Weighted Anderson clusters for a spin-1 Heisenberg strip with two sites and one square per cell

Each cell n ∈ ℤ has spins aₙ and bₙ of length 1 (ħ = 1), and

H = Σₙ [aₙ·bₙ + bₙ·aₙ₊₂ + aₙ·aₙ₊₁].

Bound the ground-state energy per cell, e, by sharing each coupling among its copies in a finite cluster, equally and then optimally.

Gaps and percentage ranges come from the printed, rounded bounds, and the ranges are rounded outwards (lower ends down, upper ends up).

If the translates of K add up to H, then e is at least K's lowest level. All bounds are verified and rounded outwards. On the consecutive sites b₁, a₂, b₂, a₃ (written b₁…a₃), equal shares give

K = a₂·b₂ + b₁·a₃ + a₂·a₃.

For total spin 0, with b₁ + a₂ of length 0, 1 or 2, the matrix is [[0, 2√3/3, 0], [2√3/3, −3/2, √15/6], [0, √15/6, −9/2]]. The sectors of K begin at −2 − √7 ≈ −4.646 for total spin 0 (3 multiplets), −4.137 for 1 (6), −2.791 for 2 (6), −0.414 for 3 (3) and 3 for 4 (1). So e ≥ −4.646.

On b₁…b₃, equal shares give

K = (1/2) (a₂·b₂ + a₃·b₃) + b₁·a₃ + a₂·a₃.

The lowest sectors of K begin at −3.503 for total spin 0 (6 multiplets), −4.1324 for 1 (15), −3.792 for 2 (15) and −3.023 for 3 (10). So e ≥ −4.133.

The lowest multiplet has ⟨a₂·b₂⟩ = −1.60 and ⟨a₃·b₃⟩ = −1.07. To first order, moving part of a positive coupling to a copy with a higher mean raises the level. Optimizing and rounding gives

K = a₃·b₃ + b₁·a₃ + a₂·a₃.

The lowest sectors of K begin at −3 for total spin 0, −4 for 1, −4 for 2 and −4 for 3. So e ≥ −4. These shares leave b₂ out altogether.

Matrix-product states of bond dimension χ give e ≤ −3.339 (χ = 2), −3.583 (χ = 4), −3.625 (χ = 8), −3.640 (χ = 16), −3.645 (χ = 32) and −3.646 (χ = 48). For 7 of the 11 clusters tried, picked by their results, the table has the lower bound with equal shares, that level's total spin, and the bound with optimized shares. A gap is the distance to −3.646 as a fraction of |e| ≈ 3.646.

cluster | spins | states | equal shares | total spin | gap | optimized | gap | time
b₁…a₃ | 4 | 81 | −4.646 | 0 | 27% | −4.646 | 27% | 0.01 s
b₁…b₃ | 5 | 243 | −4.133 | 1 | 13% | −4 | 9.7% | 0.03 s
b₁…a₄ | 6 | 729 | −3.909 | 2 | 7.2% | −3.823 | 4.9% | 0.07 s
a₁…a₄ | 7 | 2187 | −3.988 | 1 | 9.4% | −3.814 | 4.6% | 0.3 s
a₁…b₄ | 8 | 6561 | −3.951 | 0 | 8.4% | −3.808 | 4.4% | 0.7 s
b₁…a₅ | 8 | 6561 | −3.916 | 0 | 7.4% | −3.814 | 4.6% | 0.4 s
b₁…b₅ | 9 | 19683 | −3.820 | 1 | 4.8% | −3.770 | 3.4% | 1 s

So −3.770 ≤ e ≤ −3.646. The lower bound comes from the row b₁…b₅, whose shares are listed below. Optimized, a₁…a₄ already beats the −3.820 of nine spins with equal shares. On a₁…a₄ optimizing gains 0.174. With the rest kept equal, reweighting aₙ·bₙ alone recovers 15% of the unrounded gain; bₙ·aₙ₊₂ alone, 24%; aₙ·aₙ₊₁ alone, 15% (separate gains need not add up).

On b₁…b₅, the rounded shares below, listed from left to right, prove e ≥ −3.770. At the optimum, some state of the lowest level gives all copies of a term one mean. The means are uncertified.

term | copies' means at equal shares | new shares | common mean at the optimum | trial state
aₙ·bₙ | −1.49, −1.12, −1.33, −1.34 | 0.07, 0.43, 0.35, 0.15 | −1.318 | −1.277
bₙ·aₙ₊₂ | −1.36, −1.27, −1.41 | 0.36, 0.42, 0.22 | −1.337 | −1.276
aₙ·aₙ₊₁ | −1.24, −1.10, −1.10 | 0.22, 0.46, 0.32 | −1.114 | −1.094

The classical energy is −3, so fluctuations deepen it by 21.5 to 25.7%. Linear spin-wave theory gives −3.6159, above [−3.770, −3.646].

With coupling J on aₙ·aₙ₊₁, the cluster b₁…b₃ has these rounded best shares. The upper bounds use χ ≤ 16.

J | equal-share bound | shares of aₙ·bₙ | e ≥ | e ≤
0.25 | −3.391 | 0, 1 | −3.165 | −2.910
0.5 | −3.573 | 0, 1 | −3.398 | −3.127
1.5 | −4.824 | 0, 1 | −4.711 | −4.208
2 | −5.585 | 0, 1 | −5.486 | −4.805